Ground-state bootstrap of three planar rotors with gear-like coupling

The angles φⱼ have period 2π, and nⱼ = −i ∂/∂φⱼ has no cut-off. H = n₁² + n₂² + 2n₃² + V, with
  V = 4 cos 2φ₁ + 4 cos 2φ₂ − 4 cos(φ₂ + φ₃) + 4 cos 2φ₃ − 4 cos(2φ₁ + φ₂) − 4 cos(2φ₁ + φ₃).
Bound the ground energy E₀ on both sides.

Bounds are rounded outwards (lower ones down, upper ones up). Gaps and growth factors come from the printed numbers.

The ground state is invariant under φ₁ → φ₁ + π and (φ₁, φ₂, φ₃) → (−φ₁, −φ₂, −φ₃). For an angle θ, write i[H, θ] = 2κm with [θ, m] = i, and V′ = i[m, V]. The stationarity of m sin tθ is the recursion 2κt⟨m cos tθ m⟩ = ⟨V′ sin tθ⟩ − ½κt³⟨cos tθ⟩. For instance, at t = 1:
  θ = 2φ₁ + φ₂: κ = 5, m = 0.4n₁ + 0.2n₂, V′ = −3.2 sin 2φ₁ − 1.6 sin 2φ₂ + 0.8 sin(φ₂ + φ₃) + 4 sin(2φ₁ + φ₂) + 3.2 sin(2φ₁ + φ₃)
    ⟨m cos θ m⟩ = 0.2 − 0.16⟨cos φ₂⟩ + 0.16⟨cos(φ₂ − φ₃)⟩ − 0.25⟨cos(2φ₁ + φ₂)⟩ + 0.04⟨cos(2φ₁ − φ₃)⟩ − 0.08⟨cos(2φ₁ − φ₂)⟩ + 0.16⟨cos(4φ₁ + φ₂)⟩ + 0.08⟨cos(2φ₁ + 3φ₂)⟩ − 0.04⟨cos(2φ₁ + 2φ₂ + φ₃)⟩ − 0.2⟨cos(4φ₁ + 2φ₂)⟩ − 0.16⟨cos(4φ₁ + φ₂ + φ₃)⟩
  θ = 2φ₁ + φ₃: κ = 6, m = (n₁ + n₃)/3, V′ = (−8 sin 2φ₁ + 4 sin(φ₂ + φ₃) − 8 sin 2φ₃ + 8 sin(2φ₁ + φ₂) + 12 sin(2φ₁ + φ₃))/3
    ⟨m cos θ m⟩ = (6 − 4⟨cos φ₃⟩ + 4⟨cos(φ₂ − φ₃)⟩ − 9⟨cos(2φ₁ + φ₃)⟩ − 4⟨cos(2φ₁ − φ₃)⟩ + 2⟨cos(2φ₁ − φ₂)⟩ + 4⟨cos(4φ₁ + φ₃)⟩ − 2⟨cos(2φ₁ + φ₂ + 2φ₃)⟩ + 4⟨cos(2φ₁ + 3φ₃)⟩ − 4⟨cos(4φ₁ + φ₂ + φ₃)⟩ − 6⟨cos(4φ₁ + 2φ₃)⟩)/36

For a real periodic F, H is the local energy ε = (H exp F)/exp F plus a positive form in the operators ∂ⱼ − ∂ⱼF. Take
  F = −0.59 cos 2φ₁ − 0.46 cos 2φ₂ + 0.55 cos(φ₂ + φ₃) − 0.31 cos 2φ₃ + 0.28 cos(2φ₁ + φ₂) + 0.27 cos(2φ₁ + φ₃)
  ∂₁F = 1.18 sin 2φ₁ − 0.56 sin(2φ₁ + φ₂) − 0.54 sin(2φ₁ + φ₃)
  ∂₂F = 0.92 sin 2φ₂ − 0.55 sin(φ₂ + φ₃) − 0.28 sin(2φ₁ + φ₂)
  ∂₃F = −0.55 sin(φ₂ + φ₃) + 0.62 sin 2φ₃ − 0.27 sin(2φ₁ + φ₃)
  ε = −2.37225 + 0.6608 cos φ₂ + 0.6372 cos φ₃ + 1.64 cos 2φ₁ + 2.16 cos 2φ₂ − 2.35 cos(φ₂ + φ₃) + 0.8856 cos(φ₂ − φ₃) + 1.52 cos 2φ₃ − 2.6 cos(2φ₁ + φ₂) − 2.38 cos(2φ₁ + φ₃) + 0.1808 cos(2φ₁ − φ₃) − 0.0394 cos(2φ₁ − φ₂) + 0.6962 cos 4φ₁ + 0.4232 cos 4φ₂ − 0.506 cos(3φ₂ + φ₃) + 0.45375 cos(2φ₂ + 2φ₃) − 0.682 cos(φ₂ + 3φ₃) + 0.3844 cos 4φ₃ − 0.6608 cos(4φ₁ + φ₂) − 0.6372 cos(4φ₁ + φ₃) − 0.2576 cos(2φ₁ + 3φ₂) + 0.154 cos(2φ₁ + 2φ₂ + φ₃) + 0.297 cos(2φ₁ + φ₂ + 2φ₃) − 0.3348 cos(2φ₁ + 3φ₃) + 0.196 cos(4φ₁ + 2φ₂) + 0.3024 cos(4φ₁ + φ₂ + φ₃) + 0.2187 cos(4φ₁ + 2φ₃)
A sum of squares proves ε ≥ −9.6, so E₀ ≥ −9.6.

At level L, an operator O combines products of up to L of V's exponentials, and of up to L − 1 with one nⱼ. Every state has ⟨O†O⟩ ≥ 0, and the ground state is stationary and has ⟨O†[H, O]⟩ ≥ 0 too. The least and greatest ⟨H⟩ that they allow bound E₀, by exactly checked semidefinite duals. The gap is from the lower bound to the best trial energy, relative to the energy gained from V, −E₀ ≈ 7.43.

L | operators | lower, from ⟨O†O⟩ alone | lower | upper | gap | seconds
1 | 16 | −9.25 | −8.73 | none | 0.18 | 0.1
2 | 110 | −7.517 | −7.462 | −1.72 | 0.0050 | 110

Trial states give E₀ ≤ −7.20 (a product state) and E₀ ≤ −7.425 (all |nⱼ| ≤ 9). With constraints left out at level 2:

restriction | lower | distance from the best trial energy grows by
⟨O†[H, O]⟩ ≥ 0 only at level 1, stationarity kept | −7.510 | ×2.3
no new operator uses 2φ₂ | −7.55 | ×3.4
no new operator uses 2φ₃ | −7.524 | ×2.7

The constraints bound other means too. The last two columns are uncertified.

mean of | certified at level 2, with ⟨H⟩ ≤ the trial energy | an optimum of ⟨O†O⟩ ≥ 0 at level 1 | product state
cos(2φ₁ + φ₂) | [0.190, 0.255] | 0.36 | 0.18
cos(2φ₁ + φ₃) | [0.162, 0.225] | 0.28 | 0.14

Second-order perturbation theory gives −10.60, which is provably too low. The harmonic approximation min V + ½Σω, with min V ≈ −17 and ω ≈ 5.87, 6.86, 8.97, gives −6.15, which is provably too high.